Testing a trial state with one node for a Coulomb-plus-linear potential on the half-line

(a) A particle on the half-line x > 0, with ψ(0) = 0, has H = −d²/dx² + V with V = x − 1/x (ħ²/2m = 1). E₀ < E₁ < … are its levels. Writing ψ = xf(x) makes f a radial function in 3 dimensions, with ∇²f = f″ + 2f′/x and weight x². The state f = (x − 3/2)φ with φ = e^(−x) has as many nodes as the eigenfunction of E₁, and mean energy C. Prove or refute the claim E₁ ≤ C.
(b) As in (a), with V = x − 6/x, f = (x − 3/5)φ and φ = e^(−3x).
(c) As in (a), with V = x − 16/x, f = (x − 7/30)φ and φ = e^(−8x).

Bounds are rounded outwards (lower ones down, upper ones up), and C is rounded towards E₁. Gaps and percentages come from the rounded numbers as printed.

(a) The variational principle covers the trial state only if it is orthogonal to the exact lowest state. Here f′/φ = 5/2 − x. Averaging over the normalized φ², ⟨xⁿ⁺¹⟩/⟨xⁿ⟩ = (n + 3)/2, so ⟨1/x⟩ = 1, ⟨x⟩ = 3/2, ⟨x²⟩ = 3 and ⟨x³⟩ = 15/2. Then
  norm = ⟨x² − 3x + 9/4⟩ = 3 − 9/2 + 9/4 = 3/4
  kinetic = ⟨x² − 5x + 25/4⟩ = 3 − 15/2 + 25/4 = 7/4
  potential = ⟨x³ − 3x² + 5x/4 + 3 − 9/(4x)⟩ = 15/2 − 9 + 15/8 + 3 − 9/4 = 9/8
so C = (7/4 + 9/8)/(3/4) = 23/6 > 3.83.

The Coulomb potential V₀ = −4/x has levels eₙ = −4/(n + 1)². Since
  x(V − V₀ − 24/7) = x² − 24x/7 + 3 = (x − 12/7)² + 3/49 ≥ 0
min–max gives E₁ ≥ −1 + 24/7 = 17/7.

A second Ritz value is always an upper bound. Take φ = x e^(−3x/2) and the orthogonal χ = (x − 5/3)φ. Matrix elements are taken as (g, Hh) = ∫(g′h′ + Vgh). Averaging over the normalized φ², ⟨xⁿ⁺¹⟩/⟨xⁿ⟩ = (n + 5)/3, so ⟨1/x²⟩ = 3/4, ⟨1/x⟩ = 3/4, ⟨x⟩ = 5/3, ⟨x²⟩ = 10/3 and ⟨x³⟩ = 70/9. Then
  (φ, Hφ) = ⟨x + 9/4 − 4/x + 1/x²⟩ = 5/3 + 9/4 − 3 + 3/4 = 5/3
  (φ, Hχ) = ⟨x² + 7x/12 − 37/4 + 26/(3x) − 5/(3x²)⟩ = 10/3 + 35/36 − 37/4 + 13/2 − 5/4 = 11/36
  (χ, Hχ) = ⟨x³ − 13x²/12 − 211x/18 + 343/12 − 160/(9x) + 25/(9x²)⟩ = 70/9 − 65/18 − 1055/54 + 343/12 − 40/3 + 25/12 = 53/27
  ‖χ‖² = ⟨x² − 10x/3 + 25/9⟩ = 10/3 − 50/9 + 25/9 = 5/9
The Ritz values solve (E − 5/3)(E − 53/15) = 121/720, so E₀ ≤ 13/5 − √((14/15)² + 121/720) = 13/5 − √3741/60 < 1.59 and E₁ ≤ 13/5 + √((14/15)² + 121/720) = 13/5 + √3741/60 < 3.62. That is less than C, so the claim is true here.

So 2.42 ≤ E₁ ≤ 3.62, a gap of 58% of the spacing E₁ − E₀ (2.08). Numerically (uncertified) E₁ ≈ 3.475. On the same scale the lower bound misses it by 51%, and the upper by 7.0%.

(b) Here f′/φ = 14/5 − 3x. Averaging over the normalized φ², ⟨xⁿ⁺¹⟩/⟨xⁿ⟩ = (n + 3)/6, so ⟨1/x⟩ = 3, ⟨x⟩ = 1/2, ⟨x²⟩ = 1/3 and ⟨x³⟩ = 5/18. Then
  norm = ⟨x² − 6x/5 + 9/25⟩ = 1/3 − 3/5 + 9/25 = 7/75
  kinetic = ⟨9x² − 84x/5 + 196/25⟩ = 3 − 42/5 + 196/25 = 61/25
  potential = ⟨x³ − 6x²/5 − 141x/25 + 36/5 − 54/(25x)⟩ = 5/18 − 2/5 − 141/50 + 36/5 − 162/25 = −20/9
so C = (61/25 − 20/9)/(7/75) = 7/3 > 2.333.

The Coulomb potential V₀ = −7/x has levels eₙ = −49/(4(n + 1)²). Since
  x(V − V₀ − 2) = x² − 2x + 1 = (x − 1)² ≥ 0
min–max gives E₁ ≥ −49/16 + 2 = −17/16.

Take φ = e^(−7x/4) and the orthogonal χ = (x − 6/7)φ. Averaging over the normalized φ², ⟨xⁿ⁺¹⟩/⟨xⁿ⟩ = 2(n + 3)/7, so ⟨1/x⟩ = 7/4, ⟨x⟩ = 6/7, ⟨x²⟩ = 48/49 and ⟨x³⟩ = 480/343. Then
  (φ, Hφ) = ⟨x + 49/16 − 6/x⟩ = 6/7 + 49/16 − 21/2 = −737/112
  (φ, Hχ) = ⟨x² + 247x/112 − 83/8 + 36/(7x)⟩ = 48/49 + 741/392 − 83/8 + 9 = 293/196
  (χ, Hχ) = ⟨x³ + 151x²/112 − 2747x/196 + 463/28 − 216/(49x)⟩ = 480/343 + 453/343 − 8241/686 + 463/28 − 54/7 = −647/1372
  ‖χ‖² = ⟨x² − 12x/7 + 36/49⟩ = 48/49 − 72/49 + 36/49 = 12/49
The Ritz values solve (E + 737/112)(E + 647/336) = 85849/9408, so E₀ ≤ −1429/336 − √((391/168)² + 85849/9408) < −8.066 and E₁ ≤ −1429/336 + √((391/168)² + 85849/9408) < −0.439. That is less than C, so the claim is true here.

So −1.063 ≤ E₁ ≤ −0.439, a gap of 7.8% of the spacing E₁ − E₀ (8.02). Numerically (uncertified) E₁ ≈ −0.4898. On the same scale the lower bound misses it by 7.1%, and the upper by 0.63%.

(c) Here f′/φ = 43/15 − 8x. Averaging over the normalized φ², ⟨xⁿ⁺¹⟩/⟨xⁿ⟩ = (n + 3)/16, so ⟨1/x⟩ = 8, ⟨x⟩ = 3/16, ⟨x²⟩ = 3/64 and ⟨x³⟩ = 15/1024. Then
  norm = ⟨x² − 7x/15 + 49/900⟩ = 3/64 − 7/80 + 49/900 = 199/14400
  kinetic = ⟨64x² − 688x/15 + 1849/225⟩ = 3 − 43/5 + 1849/225 = 589/225
  potential = ⟨x³ − 7x²/15 − 14351x/900 + 112/15 − 196/(225x)⟩ = 15/1024 − 7/320 − 14351/4800 + 112/15 − 1568/225 = −23033/9216
so C = (589/225 − 23033/9216)/(199/14400) = 27311/3184 > 8.577.

The Coulomb potential V₀ = −65/(4x) has levels eₙ = −4225/(64(n + 1)²). Since
  x(V − V₀ − 1) = x² − x + 1/4 = (x − 1/2)² ≥ 0
min–max gives E₁ ≥ −4225/256 + 1 = −3969/256.

Take φ = e^(−4x) and the orthogonal χ = (x − 3/8)φ. Averaging over the normalized φ², ⟨xⁿ⁺¹⟩/⟨xⁿ⟩ = (n + 3)/8, so ⟨1/x⟩ = 4, ⟨x⟩ = 3/8, ⟨x²⟩ = 3/16 and ⟨x³⟩ = 15/128. Then
  (φ, Hφ) = ⟨x + 16 − 16/x⟩ = 3/8 + 16 − 64 = −381/8
  (φ, Hχ) = ⟨x² + 125x/8 − 26 + 6/x⟩ = 3/16 + 375/64 − 26 + 24 = 259/64
  (χ, Hχ) = ⟨x³ + 61x²/4 − 2295x/64 + 73/4 − 9/(4x)⟩ = 15/128 + 183/64 − 6885/512 + 73/4 − 9 = −625/512
  ‖χ‖² = ⟨x² − 3x/4 + 9/64⟩ = 3/16 − 9/32 + 9/64 = 3/64
The Ritz values solve (E + 381/8)(E + 625/24) = 67081/192, so E₀ ≤ −701/12 < −58.416 and E₁ ≤ −61/4 = −15.25. That is less than C, so the claim is true here.

So −15.504 ≤ E₁ ≤ −15.250, a gap of 0.52% of the spacing E₁ − E₀ (48.6). Numerically (uncertified) E₁ ≈ −15.2577. On the same scale the lower bound misses it by 0.51%, and the upper by 0.016%.